Randomly cut springs in a harmonic three-leg ladder: the zero-point energy

Atoms of mass 1 (A) and 2 (B) on the infinite three-leg ladder (A sites on the middle leg, B sites on the outer two) have one displacement x each. An A site (1/3 of all) has 2 middle bonds and 2 rung bonds, and a B site has 2 outer bonds and 1 rung bond. A bond costs ½K(x_i − x_j)², with K = 1 (middle), 3 (outer) and 3 (rung). Independently, with probability 1/4, each outer bond is removed.
Bound the quantum ground-state energy per atom, e, with ħ = 1.

Bounds and ranges, including those in percent, are rounded outwards (lower ends down, upper ends up). Gaps and other percentages come from the printed bounds.

Let ξ = 1 or 0 be the factor on an outer bond's stiffness, so that ξ_k = ⟨ξᵏ⟩ = 3/4 for every k ≥ 1. With D the force-constant matrix in mass-weighted coordinates, e = ½ tr √D per atom. This is 1.11034 to 1.11039 if every ξ = 1, and 0.79200 to 0.79204 if every ξ = 0. It is jointly concave in the ξ's and, as a trace norm, jointly convex in their square roots. By Jensen's inequality, the uniform crystal with ξ = 3/4 gives e ≤ 1.0509, and that with ξ = 9/16 = ⟨√ξ⟩² gives e ≥ 1.0009. Raising one ξ lowers D^(−1/2), and with it the slope of e in any other, so e is also concave in the probability. Two pure domains thus give e ≥ 3/4 × 1.11034 + 1/4 × 0.79200 ≥ 1.0307.

At most μ₀ = 1 mode per atom can have ω > 0. The moments μ_k = tr Dᵏ per atom are sums over closed walks on the springs. Staying on one has the weight K(1/m_i + 1/m_j), and stepping to another at the same atom ±K/m. Using one outer bond j times brings a factor ξ_j:
μ₁ = 11/3 + 2ξ₁ = 31/6
μ₂ = 59/2 + 6ξ₁ + 6ξ₂ + 3ξ₁² = 643/16
μ₃ = 3293/12 + (81/2)ξ₁ + 27ξ₂ + (27/2)ξ₁² + 18ξ₃ + 27ξ₁ξ₂ = 34687/96
μ₄ = 63449/24 + 459ξ₁ + 189ξ₂ + (189/2)ξ₁² + 108ξ₃ + 162ξ₁ξ₂ + 54ξ₄ + 108ξ₁ξ₃ + (243/4)ξ₂² + (27/2)ξ₁²ξ₂ = 1342505/384

Now 2e sums ω over the modes, and μ_k sums ω²ᵏ. By Hölder's inequality, e ≤ ½√(μ₀μ₁) ≤ 1.1366 and e ≥ ½√(μ₁³/μ₂) ≥ 0.9262. Polynomials that are nonnegative for ω ≥ 0 and have no odd power beyond ω, summed over the modes, do better:
(ω − 1.5)²(ω − 3)²(ω² + 9ω + 24.75) = ω⁶ − 27ω⁴ + 379.6875ω² − 820.125ω + 501.1875 ≥ 0, so 1640.25e ≤ 501.1875μ₀ + 379.6875μ₁ − 27μ₂ + μ₃, or e ≤ 1.0604.
ω(ω − 2)²(ω − 3)²(31ω³ + 310ω² + 1111ω + 1500) = 31ω⁸ − 842ω⁶ + 8623ω⁴ − 50004ω² + 54000ω ≥ 0, so 108000e ≥ 50004μ₁ − 8623μ₂ + 842μ₃ − 31μ₄, or e ≥ 0.9969.

Such polynomials with n double roots need the moments up to μ_2n, and the best roots are Gauss nodes. The moments are exact, from an expansion in the fluctuations of ξ with the listed number of terms.
n | μ_2n/μ_(2n−1) | terms | e ≥ | e ≤ | gap/upper bound | seconds from n − 1 to n
2 | 9.68 | 51 | 1.001 | 1.060 | 5.6% | 0.004
3 | 10.4 | 162 | 1.0213 | 1.0472 | 2.5% | 0.004
4 | 10.8 | 462 | 1.0282 | 1.0428 | 1.4% | 0.006
5 | 11.0 | 1251 | 1.0310 | 1.0407 | 0.93% | 0.01
6 | 11.2 | 3301 | 1.0328 | 1.0395 | 0.64% | 0.02
8 | 11.3 | 21646 | 1.0346 | 1.0384 | 0.37% | 0.2
10 | 11.4 | 133810 | 1.03545 | 1.03784 | 0.23% | 0.8
12 | 11.5 | 794050 | 1.03593 | 1.03758 | 0.16% | 7
13 | 11.5 | 1912392 | 1.03609 | 1.03750 | 0.14% | 16
In all, 1.03609 ≤ e ≤ 1.03750.

The random mixture lies 0.5% to 0.7% above two pure domains. At other probabilities, with n = 12:
probability | μ₁ | μ₂ | e ≥ | e ≤ | excess over domains
0.1 | 82/15 | 42.73 | 1.08071 | 1.08207 | 0.1% to 0.4%
0.5 | 14/3 | 36.25 | 0.95784 | 0.95996 | 0.6% to 1.0%
0.75 | 25/6 | 32.6875 | 0.87583 | 0.87833 | 0.4% to 0.8%
0.9 | 58/15 | 30.73 | 0.82496 | 0.82750 | 0.1% to 0.5%